The anatomy of a DQG certificate for CH₃S⁻ with C–S at 3.6 Å, (14e, 11o)

The model geometry is C3v, with these bond lengths in Å: C–S 1.81; each C–H 1.11. Angle: H1–C–H2 105°. From there C–S is set to 3.6 Å, the pieces moving rigidly. H is the Coulomb Hamiltonian of 14 electrons in the 11 natural orbitals of a ¹A′ CASSCF/cc-pVDZ solution, with 6 inner orbitals (5 a′, 1 a″) kept full. This finite model is defined by its integrals in double precision, and its lower bounds say nothing about the continuum.

Orbitals (Cs labels; main atomic weights):
1 (a′), 2 (a″): S 3p
3 (a′): S 3s
4 (a′): σ(C–H); C 2s 49%, H 1s 45%
5 (a′): σ(C–H1); C 2p 53%, H1 1s 30%
6 (a″): σ(C–H2, C–H3); C 2p 53%, H2/H3 1s 46%
7 (a′): σ(C–S); C 2p 45%, S 3p 45%
8 (a′): σ*(C–S); S 3p 54%, C 2p 37%
9 (a′): σ*(C–H1); C 2p 41%, H1 1s 34%
10 (a″): σ*(C–H2, C–H3); H2/H3 1s 52%, C 2p 41%
11 (a′): σ*(C–H); H 1s 52%, C 2s 34%

The determinant Φ with occupations |22222220000⟩ lies at −436.9294 hartree. E is H's lowest singlet eigenvalue, in millihartree (mEh) from there, and −E will be called the correlation energy. Which spin and symmetry blocks of the D, Q and G conditions carry the lower bound, and which squares hold its slack?

Energy bounds are rounded outwards (lower ones down, upper ones up). The gaps and percentages that follow come from the printed numbers, except the channels' shares in Φ and Ψ, which are rounded to add up to 100%.

⟨H⟩ is linear in the one- and two-electron density matrices (the moments), so its minimum under conditions that every state obeys is a lower bound, here certified in interval arithmetic. The minimizing moments are called the optimum. With annihilators a, occupations n = a†a and their total N, ⟨B†B⟩ ≥ 0 for any linear combination B of monomials aa (D), a†a† (Q) or a†a (G). The moments are spin-invariant, and obey the sum rules ⟨X(N − 14)⟩ = ⟨XS_z⟩ = 0 for X = 1 or a†a. So the 14 electrons form 28 singlet and 63 triplet pairs, and the 8 holes 10 and 18. The singlet operators are P(p,q) = (a_p↑a_q↓ + a_q↑a_p↓)/√2, P(p,p) = a_p↑a_p↓ and C(p,q) = (a†_p↑a_q↑ + a†_p↓a_q↓)/√2, and the triplets are represented by R(p,q) = a_p↑a_q↑ and M(p,q) = a†_p↑a_q↓. Each condition thus splits into a singlet and a triplet channel, which are matrices with a row for each operator.

Full CI (16,542 ¹A′ functions) gives a state Ψ with the leading weights |22222220000⟩ 0.682, |22222202000⟩ 0.281, |22220220200⟩ 0.0034, |22222020020⟩ 0.0034, |22211220101⟩ 0.0031, |22212120011⟩ 0.0031 and occupations 2.000, 2.000, 1.999, 1.983, 1.974, 1.974, 1.414, 0.588, 0.024, 0.024, 0.021. Another singlet lies only about 10 mEh higher, so an optimum may resemble a mixture of states more than Ψ. Ψ proves E ≤ −182.40 and is numerically exact, so a lower bound's gap to that is its own slack. DQG gives E ≥ −200.08 in 3.8 s, a gap of 17.68 mEh, or 9.7% of the correlation energy.

The multipliers found write H − L = Σ w B†B, with L the bound and w ≥ 0 in mEh, up to the sum rules and the spin average. So in Φ the squares add up to −L = 200.08 mEh. These are the largest, with the leading terms of each normalized B (all such details are uncertified).
block | terms of B that annihilate Φ | its other terms | w | ⟨B†B⟩ in Φ | product
G singlet A′ | 0.32 C(4,11) − 0.29 C(7,8) − 0.29 C(5,9) + … | −0.28 C(4,4) + 0.28 C(1,1) + 0.28 C(2,2) − 0.23 C(5,5) − 0.23 C(6,6) + … | 1642 | 0.054 | 88.7
G singlet A′ | 0.46 C(5,9) + 0.46 C(6,10) − 0.44 C(4,11) + … | −0.19 C(5,5) − 0.19 C(6,6) + 0.18 C(1,1) + 0.18 C(2,2) − 0.14 C(4,4) + … | 852 | 0.025 | 21.3
Q singlet A′ | 0.68 P†(4,4) + 0.37 P†(7,8) + 0.35 P†(7,7) + … | 0.23 P†(8,8) + 0.06 P†(9,9) + 0.06 P†(10,10) + 0.05 P†(11,11) + … | 335 | 0.062 | 20.8
Q singlet A′ | 0.55 P†(4,4) − 0.47 P†(7,8) − 0.47 P†(7,7) + … | −0.29 P†(8,8) + 0.05 P†(11,11) + 0.05 P†(8,11) + … | 197 | 0.092 | 18.1
That is 74% of the sum.

In Ψ they add up to the gap, and the bound would be exact if every B annihilated Ψ. These are the largest there.
block | terms of B that annihilate Φ | its other terms | w | ⟨B†B⟩ in Ψ | product
G singlet A′ | 0.65 C(4,11) + 0.35 C(4,7) + 0.29 C(4,8) + … | 0.15 C(8,7) + 0.10 C(7,7) + 0.08 C(3,3) + 0.06 C(8,4) − 0.06 C(1,1) + … | 213 | 0.0052 | 1.11
D singlet A′ | 0.64 P(9,9) + 0.64 P(10,10) + 0.18 P(11,11) + … | 0.08 P(7,7) + 0.06 P(4,4) + 0.06 P(5,5) + 0.06 P(6,6) + 0.04 P(4,7) | 236 | 0.0033 | 0.779
Q singlet A′ | 0.68 P†(4,4) + 0.37 P†(7,8) + 0.35 P†(7,7) + … | 0.23 P†(8,8) + 0.06 P†(9,9) + 0.06 P†(10,10) + 0.05 P†(11,11) + … | 335 | 0.0022 | 0.737
G triplet A′ | 0.57 M(4,11) − 0.54 M(5,9) − 0.54 M(6,10) + … | 0.07 M(9,5) + 0.07 M(10,6) − 0.06 M(11,4) + 0.04 M(8,7) + 0.03 M(11,7) | 660 | 0.0010 | 0.660
That is 19% of the sum.

Each channel's share of those two sums, over all its squares before rounding, and the bound without it:
channel | rows | in Φ | in Ψ | E ≥ without it | factor on the gap
D singlet | 66 | 4% | 14% | −203.5 | ×1.19
D triplet | 55 | < 1% | 2% | −200.36 | ×1.02
Q singlet | 66 | 24% | 16% | −251.0 | ×3.88
Q triplet | 55 | < 1% | 1% | −201.81 | ×1.10
G singlet | 121 | 62% | 46% | −702 | ×29.4
G triplet | 121 | 10% | 21% | −208.5 | ×1.48

Without the G singlet, the optimum violates G, for example on orbitals 4 [σ(C–H)], 7 [σ(C–S)], 8 [σ*(C–S)] and 11 [σ*(C–H)]. Take B₁ = a†₈↓a₇↓, B₂ = a†₇↑a₈↑ and B₃ = a†₄↑a₁₁↑.
rounded mean of | Ψ | optimum
B₁†B₁ = n₇↓(1−n₈↓) = n₇↓ − n₇↓n₈↓ | 0.704 | 0.457
B₂†B₂ = (1−n₇↑)n₈↑ = n₈↑ − n₇↑n₈↑ | 0.291 | 0.190
B₃†B₃ = (1−n₄↑)n₁₁↑ = n₁₁↑ − n₄↑n₁₁↑ | 0.005 | 0.088
B₁†B₂ = a†₇↓a₈↓a†₇↑a₈↑ = a†₇↑a†₇↓a₈↓a₈↑ | −0.451 | −0.181
B₁†B₃ = a†₇↓a₈↓a†₄↑a₁₁↑ = −a†₄↑a†₇↓a₁₁↑a₈↓ | 0.012 | 0.125
B₂†B₃ = a†₈↑a₇↑a†₄↑a₁₁↑ = −a†₄↑a†₈↑a₁₁↑a₇↑ | −0.008 | 0.066
For B = B₁ + B₂ − 2B₃, the last column gives ⟨B†B⟩ = 0.457 + 0.190 + 4×0.088 − 2×0.181 − 4×0.125 − 4×0.066 = −0.127, against 0.097 in Ψ.

Without the Q singlet, the optimum violates Q, for example on orbitals 1, 2 [S 3p]. Take B₁ = a†₂↑a†₂↓ and B₂ = a†₁↑a†₁↓.
rounded mean of | Ψ | optimum
B₁†B₁ = (1−n₂↑)(1−n₂↓) = 1 − n₂↑ − n₂↓ + n₂↑n₂↓ | 0.000 | −0.048
B₂†B₂ = (1−n₁↑)(1−n₁↓) = 1 − n₁↑ − n₁↓ + n₁↑n₁↓ | 0.000 | −0.048
B₁†B₂ = a₂↓a₂↑a†₁↑a†₁↓ = a†₁↑a†₁↓a₂↓a₂↑ | 0.000 | −0.122
The last column's −0.048 for B₁ is already impossible, and the cross term makes it worse. For B = B₁ + B₂, ⟨B†B⟩ = −0.048 − 0.048 − 2×0.122 = −0.340, against 0.000 in Ψ.

Without the G triplet, the optimum violates G, for example on orbitals 1 [S 3p], 7 [σ(C–S)] and 9 [σ*(C–H1)]. Take B₁ = a†₁↑a₉↓ and B₂ = a†₇↑a₇↓.
rounded mean of | Ψ | optimum
B₁†B₁ = (1−n₁↑)n₉↓ = n₉↓ − n₁↑n₉↓ | 0.0000 | 0.0000
B₂†B₂ = (1−n₇↑)n₇↓ = n₇↓ − n₇↑n₇↓ | 0.0027 | −0.0002
B₁†B₂ = a†₉↓a₁↑a†₇↑a₇↓ = −a†₇↑a†₉↓a₇↓a₁↑ | 0.0000 | −0.0025
The last column's −0.0002 for B₂ is already impossible, and the cross term makes it worse. For B = B₁ + B₂, ⟨B†B⟩ = 0.0000 − 0.0002 − 2×0.0025 = −0.0052, against 0.0027 in Ψ.

Without the D singlet, the optimum violates D, for example on orbitals 7 [σ(C–S)], 8 [σ*(C–S)] and 11 [σ*(C–H)]. Take B₁ = a₇↓a₇↑, B₂ = a₈↓a₈↑ and B₃ = a₁₁↓a₁₁↑.
rounded mean of | Ψ | optimum
B₁†B₁ = n₇↑n₇↓ | 0.704 | 0.705
B₂†B₂ = n₈↑n₈↓ | 0.291 | 0.290
B₃†B₃ = n₁₁↑n₁₁↓ | 0.004 | 0.009
B₁†B₂ = a†₇↑a†₇↓a₈↓a₈↑ | −0.451 | −0.430
B₁†B₃ = a†₇↑a†₇↓a₁₁↓a₁₁↑ | −0.002 | −0.015
B₂†B₃ = a†₈↑a†₈↓a₁₁↓a₁₁↑ | 0.001 | −0.024
For B = B₁ + 2B₂ + 3B₃, the last column gives ⟨B†B⟩ = 0.705 + 4×0.290 + 9×0.009 − 4×0.430 − 6×0.015 − 12×0.024 = −0.152, against 0.100 in Ψ.

Without the Q triplet, the optimum violates Q, for example on orbitals 1, 2 [S 3p]. For B = a†₁↑a†₂↑, B†B = (1−n₁↑)(1−n₂↑) = 1 − n₁↑ − n₂↑ + n₁↑n₂↑ has the rounded mean 0.000 in Ψ, but −0.010 in that optimum.

Dropping a single symmetry block of G gives these lower bounds, and factors on the gap.
symmetry | rows | singlet | triplet
A′ | 73 | −689 (×28.7) | −208.2 (×1.46)
A″ | 48 | −208.3 (×1.46) | −201.25 (×1.07)